Which solvable potential comes closest to the cut-off Coulomb potential?

In the continuum in three dimensions, H = −½∇² + V(r) in atomic units, with V(r) = −1/(r + 2). With n radial nodes, bound the levels (n = 2, ℓ = 1), (n = 0, ℓ = 4), (n = 0, ℓ = 6) and (n = 2, ℓ = 3) by pointwise comparison with solvable potentials. Errors, in brackets, are relative to the binding energy.

Bounds are rounded outwards (lower ones down, upper ones up). Errors and the gap come from the printed numbers.

Let U be V plus the centrifugal term. If U − W ≥ c everywhere, min–max puts each level above c plus W's level, and U − W ≤ c puts it below. Each c is proved in interval arithmetic, for rounded parameters. Only some of the forms tried are listed. On each side the last is the best, leaving aside any that barely improves on a simpler one. Errors are measured from the middle of the node count's interval.

For n = 2, ℓ = 1, U = −1/(r + 2) + 1/r², and a validated node count gives −0.021987 < E < −0.021986.
- The Coulomb form, W = ½[s(s − 1)/r² − b/r], has the level ½[−b²/(2n + 2s)²]. With s = 2 and b = 1.64: W = 1/r² − 0.82/r and U − W ≥ −0.00447, tightest at r ≈ 19. Adding ½[−(1.64/8)²] ≈ −0.02101 gives E ≥ −0.0255 (16%).
- The Pöschl–Teller form, W = ½[α²s(s − 1)/sinh²(αr) − α²b(b + 1) sech²(αr)], has the level ½[−α²(b − s − 2n)²] if b > s + 2n. With α = 0.066, s = 1.3 and b = 6.29: W = 0.00084942/sinh²(0.066r) − 0.0998702298 sech²(0.066r) and U − W ≥ −0.02288, tightest at r ≈ 4.1 and 30. Adding ½[−(0.066·0.99)²] ≈ −0.00213 gives E ≥ −0.0251 (14%).
- From below, the search found no gain from moving s away from 2 in the Coulomb form.
- Pöschl–Teller, with α = 0.023, s = 2 and b = 13: W = 0.000529/sinh²(0.023r) − 0.048139 sech²(0.023r) and U − W ≤ 0, tightest at r ≈ 33 and ∞. Adding ½[−(0.023·7)²] ≈ −0.01296 gives E ≤ −0.0129 (41%).
- Kratzer, with s = 2.76 and b = 1.95: W = 2.4288/r² − 0.975/r and U − W ≤ 0, tightest at r ≈ 11 and ∞. Adding ½[−(1.95/9.52)²] ≈ −0.02098 gives E ≤ −0.0209 (4.9%).
- The trigonometric Rosen–Morse form, W = ½[s(s − 1)α²/sin²(αr) − bα cot(αr)], has the level ½[−b²/(2n + 2s)² + α²(n + s)²] inside a wall at π/α. With α = 0.014, s = 2.51 and b = 1.74: W = 0.0003714298/sin²(0.014r) − 0.01218 cot(0.014r) and U − W ≤ −0.005051, tightest at r ≈ 4.8 and 36. Adding ½[0.06314² − (1.74/9.02)²] ≈ −0.016613 gives E ≤ −0.02166 (1.5%).
The gap is 16%. This is how far the two best curves lie from U:
r | 4.3 | 16 | 33 | 42 | 52
probability inside r | 2% | 15% | 51% | 86% | 98%
Pöschl–Teller, below | 0.00020 | 0.00916 | 0.00018 | 0.00226 | 0.00514
trigonometric Rosen–Morse, above | 0.00013 | 0.00066 | 0.00001 | 0.00005 | 0.00027

For n = 0, ℓ = 4, U = −1/(r + 2) + 10/r², and a validated node count gives −0.0171922 < E < −0.0171921.
- Coulomb, with s = 5 and b = 1.75: W = 10/r² − 0.875/r and U − W ≥ −0.002086, tightest at r ≈ 29. Adding ½[−(1.75/10)²] ≈ −0.015313 gives E ≥ −0.01740 (1.2%).
- Pöschl–Teller, with α = 0.034, s = 3.57 and b = 6.31: W = 0.0053030922/sinh²(0.034r) − 0.0266608858 sech²(0.034r) and U − W ≥ −0.01299, tightest at r ≈ 20 and 37. Adding ½[−(0.034·2.74)²] ≈ −0.004339 gives E ≥ −0.01733 (0.80%).
- Pöschl–Teller, with α = 0.025, s = 5 and b = 12.1: W = 0.00625/sinh²(0.025r) − 0.049534375 sech²(0.025r) and U − W ≤ 0.00018, tightest at r ≈ 30 and ∞. Adding ½[−(0.025·7.1)²] ≈ −0.01575 gives E ≤ −0.0155 (9.8%).
- Kratzer, with s = 5.37 and b = 1.99: W = 11.73345/r² − 0.995/r and U − W ≤ 0, tightest at r = ∞. Adding ½[−(1.99/10.74)²] ≈ −0.0171659 gives E ≤ −0.017165 (0.16%).
- Trigonometric Rosen–Morse, with α = 0.004, s = 5.33 and b = 1.95: W = 0.0001846312/sin²(0.004r) − 0.0039 cot(0.004r) and U − W ≤ −0.0006663, tightest at r ≈ 43. Adding ½[0.02132² − (1.95/10.66)²] ≈ −0.0165038 gives E ≤ −0.017170 (0.13%).

For n = 0, ℓ = 6, U = −1/(r + 2) + 21/r², and a validated node count gives −0.00941237 < E < −0.00941236.
- Coulomb, with s = 7 and b = 1.86: W = 21/r² − 0.93/r and U − W ≥ −0.000635, tightest at r ≈ 54. Adding ½[−(1.86/14)²] ≈ −0.0088255 gives E ≥ −0.009461 (0.52%).
- Pöschl–Teller, with α = 0.019, s = 4.97 and b = 8.51: W = 0.00356142745/sinh²(0.019r) − 0.01460788305 sech²(0.019r) and U − W ≥ −0.0071914, tightest at r ≈ 37 and 65. Adding ½[−(0.019·3.54)²] ≈ −0.0022620 gives E ≥ −0.009454 (0.44%).
- The oscillator form, W = ½[s(s − 1)/r² + b²r²], has the level ½[b(4n + 2s + 1)]. With s = 7 and b = 0.00209: W = 21/r² + 0.00000218405r² and U − W ≤ −0.023991, tightest at r ≈ 60. Adding ½[0.00209·15] ≈ 0.015675 gives E ≤ −0.00831 (12%).
- Pöschl–Teller, with α = 0.014, s = 7 and b = 16.5: W = 0.004116/sinh²(0.014r) − 0.0282975 sech²(0.014r) and U − W ≤ 0.000136, tightest at r ≈ 56. Adding ½[−(0.014·9.5)²] ≈ −0.008845 gives E ≤ −0.00870 (7.6%).
- Kratzer, with s = 7.28 and b = 2: W = 22.8592/r² − 1/r and U − W ≤ 0.00002848, tightest at r ≈ 40. Adding ½[−(2/14.56)²] ≈ −0.00943425 gives E ≤ −0.0094057 (0.071%).

For n = 2, ℓ = 3, U = −1/(r + 2) + 6/r², and a validated node count gives −0.0119233 < E < −0.0119232.
- Pöschl–Teller, with α = 0.03, s = 2.49 and b = 8.4: W = 0.001669545/sinh²(0.03r) − 0.035532 sech²(0.03r) and U − W ≥ −0.010982, tightest at r ≈ 13 and 59. Adding ½[−(0.03·1.91)²] ≈ −0.001642 gives E ≥ −0.01263 (5.9%).
- Coulomb, with s = 4 and b = 1.81: W = 6/r² − 0.905/r and U − W ≥ −0.001186, tightest at r ≈ 39. Adding ½[−(1.81/12)²] ≈ −0.011375 gives E ≥ −0.01257 (5.4%).
- Pöschl–Teller, with α = 0.013, s = 4 and b = 17.6: W = 0.001014/sinh²(0.013r) − 0.02766192 sech²(0.013r) and U − W ≤ 0.00006, tightest at r ≈ 59 and ∞. Adding ½[−(0.013·9.6)²] ≈ −0.00779 gives E ≤ −0.0077 (35%).
- Kratzer, with s = 4.46 and b = 1.99: W = 7.7158/r² − 0.995/r and U − W ≤ 0.000018, tightest at r ≈ 24. Adding ½[−(1.99/12.92)²] ≈ −0.0118618 gives E ≤ −0.011843 (0.67%).
- Trigonometric Rosen–Morse, with α = 0.0035, s = 4.39 and b = 1.94: W = 0.0000911528625/sin²(0.0035r) − 0.003395 cot(0.0035r) and U − W ≤ −0.0006316, tightest at r ≈ 61. Adding ½[0.022365² − (1.94/12.78)²] ≈ −0.0112715 gives E ≤ −0.011903 (0.17%).

By these comparisons, the step from (n = 2, ℓ = 1) up to (n = 0, ℓ = 4) is between 0.0043 and 0.0080, which proves their order.